Pairing of 24 active neutrons in the orbits below ²⁰⁸Pb: quasi-spin bounds

Above a frozen core, the model keeps five levels (f7/2, i13/2, p3/2, f5/2, p1/2) at ε = 0, 0.7, 1.4, 1.7, 2.3 MeV, with room for Ω = 4, 7, 2, 3, 1 time-reversed pairs. All 24 neutrons are paired (seniority 0). With p_j pairs in level j, and S₊ = Σ S_j₊ creating a pair in any state,
H = 1.4 p₂ + 2.8 p₃ + 3.4 p₄ + 4.6 p₅ − G S₊S₋, G = 0.4 MeV.
Bound the lowest energy E in this sector.

Bounds are rounded outwards (lower ones down, upper ones up), and the terms that go into them to the safe side. Gaps come from the printed numbers, unless stated otherwise.

The levels are quasi-spins 2, 7/2, 1, 3/2, 1/2, with S_j₊S_j₋ = p_j(Ω_j − p_j + 1). The Fermi sea p = (4, 7, 1, 0, 0) gives E ≤ 12.6 − 0.4·(4·1 + 7·1 + 1·2) = 7.4. The total quasi-spin is ≤ 17/2, so its Casimir gives S₊S₋ ≤ 12·6 = 72 and E ≥ 12.6 − 0.4·72 = −16.2. The state φ that attains 72 fills each level to 12/17, and has energy (12/17)·30.2 − 28.8 ≤ −7.48.

Cauchy–Schwarz. Here the hole ordering S₊S₋ = S₋S₊ + 7 does better. With weights w = 0.21, 0.32, 0.16, 0.2, 0.11 of sum 1, S₋S₊ ≤ Σ S_j₋S_j₊/w_j, so H ≥ Σ f_j(p_j) − 2.8 with convex f_j:
f₁ = −(0.4/0.21)(p + 1)(4 − p), increments −3.81, 0, 3.81, 7.62
f₂ = 1.4 p − (0.4/0.32)(p + 1)(7 − p), increments −4.85, −2.35, 0.15, 2.65, 5.15, 7.65, 10.15
f₃ = 2.8 p − (0.4/0.16)(p + 1)(2 − p), increments 2.80, 7.80
f₄ = 3.4 p − (0.4/0.2)(p + 1)(3 − p), increments 1.40, 5.40, 9.40
f₅ = 4.6 p − (0.4/0.11)(p + 1)(1 − p), increments 8.24
The 12 smallest increments end at 7.62 (next: 7.65) and give p = (4, 5, 1, 2, 0), so E ≥ 0 − 8 − 2.2 + 0.8 − 3.637 − 2.8 ≥ −15.84.

Schur complement. The state φ draws 12 of 17 places without replacement, so its energy variance is (12·5/16)·[85.24/17 − (30.2/17)²] ≤ 6.969. Orthogonal to φ the quasi-spin is ≤ 15/2, so S₊S₋ ≤ 11·5 and H ≥ 12.6 − 0.4·55 = −9.4. With φ's energy rounded down, the lower root of (−7.483 − E)(−9.4 − E) = 6.969 gives E ≥ −11.26.

Two-level pieces. Write H as a sum of four pieces, each with one step of the spectrum and a share of G, so that E is at least the sum of their minima. With q pairs above level k, a piece is tridiagonal in q, for two quasi-spins that Perron–Frobenius makes maximal.
k | piece | quasi-spins | q | lowest ≥
1 | 1.4 q − 0.104 S₊S₋ | 2, 13/2 | 8 to 12 | 4.767
2 | 1.4 q − 0.164 S₊S₋ | 11/2, 3 | 1 to 6 | −6.516
3 | 0.6 q − 0.064 S₊S₋ | 13/2, 2 | 0 to 4 | −3.164
4 | 1.2 q − 0.068 S₊S₋ | 8, 1/2 | 0 to 1 | −4.358
Piece 1 has diagonal (5.792, 7.296, 9.216, 11.552, 14.304) and off-diagonal −0.104·(√180, √240, √198, √96). Shifted by −4.767, its pivots are 1.03, 0.630, 0.326, 0.216, 4.7 > 0.
Piece 3 has diagonal (−1.536, −1.768, −1.744, −1.464, −0.928) and off-diagonal −0.064·(√96, √198, √240, √180). Shifted by 3.164, its pivots are 1.63, 1.15, 0.718, 0.330, 0.0013 > 0.
Piece 4 has diagonal (−4.08, −3.356) and off-diagonal −0.068·(√60). Shifted by 4.358, its pivots are 0.278, 0.0040 > 0.
Summing all four, E ≥ −9.28.

Barta. No off-diagonal element of H is positive, so E is at least the least local energy Hψ/ψ of any ψ > 0. With the amplitude Π x_j^p_j on each placement of the 12 pairs, Hψ/ψ = Σ 2ε_j p_j − G[12 + (Σ p_j/x_j)(Σ (Ω_j − p_j) x_j)]. For x = 1, 0.841, 0.676, 0.606, 0.522, the five lowest of the 71 fillings p and the highest are
(4, 3, 2, 3, 0): 20 − 0.4·(12 + 15.4763·3.886) ≥ −8.857
(4, 2, 2, 3, 1): 23.2 − 0.4·(12 + 16.203·4.205) ≥ −8.854
(4, 7, 1, 0, 0): 12.6 − 0.4·(12 + 13.8028·3.016) ≥ −8.852
(4, 7, 0, 1, 0): 13.2 − 0.4·(12 + 13.97359·3.086) ≥ −8.849
(0, 6, 2, 3, 1): 28.8 − 0.4·(12 + 16.9592·4.841) ≥ −8.840
(2, 7, 2, 0, 1): 20 − 0.4·(12 + 15.19772·3.818) ≥ −8.010
So E ≥ −8.857.

The projected BCS state (S₁₊ + 0.83 S₂₊ + 0.67 S₃₊ + 0.61 S₄₊ + 0.5 S₅₊)¹²|0⟩/12! has a squared norm of about 20.1, the t¹² coefficient of (1 + t)⁴ (1 + 0.6889 t)⁷ (1 + 0.4489 t)² (1 + 0.3721 t)³ (1 + 0.25 t). It has ⟨p⟩ ≈ 3.24, 5.19, 1.29, 1.79, 0.491 and, from unrounded values, Σ 2ε_j⟨p_j⟩ ≤ 19.23008 and ⟨S₊S₋⟩ ≥ 69.39353, so E ≤ 19.23008 − 0.4·69.39353 ≤ −8.5273. Barta's least and greatest local energies Hψ/ψ for a converged ψ > 0 (71 components, 10 ms) give −8.5280 ≤ E ≤ −8.5279, with ⟨p⟩ ≈ 3.24, 5.19, 1.29, 1.79, 0.492. That upper bound is a gain of 15.9279 MeV on the sea, of which this projected state misses 0.0038%.

The column G = 0.4 gives the gap from each lower bound above to −8.5279, as a share of that gain. The other two use their own gains, and retuned, unrounded bounds.
method | G = 0.1 | G = 0.4 | G = 1.6 | time
Casimir | 464% | 48% | 9.8% | <1 ms
Cauchy–Schwarz | 188% | 46% | 29% | 50 ms
Schur | 386% | 17% | 0.13% | <1 ms
two-level pieces | 72% | 4.7% | 0.23% | 60 ms
Barta | 58% | 2.1% | 0.089% | 40 ms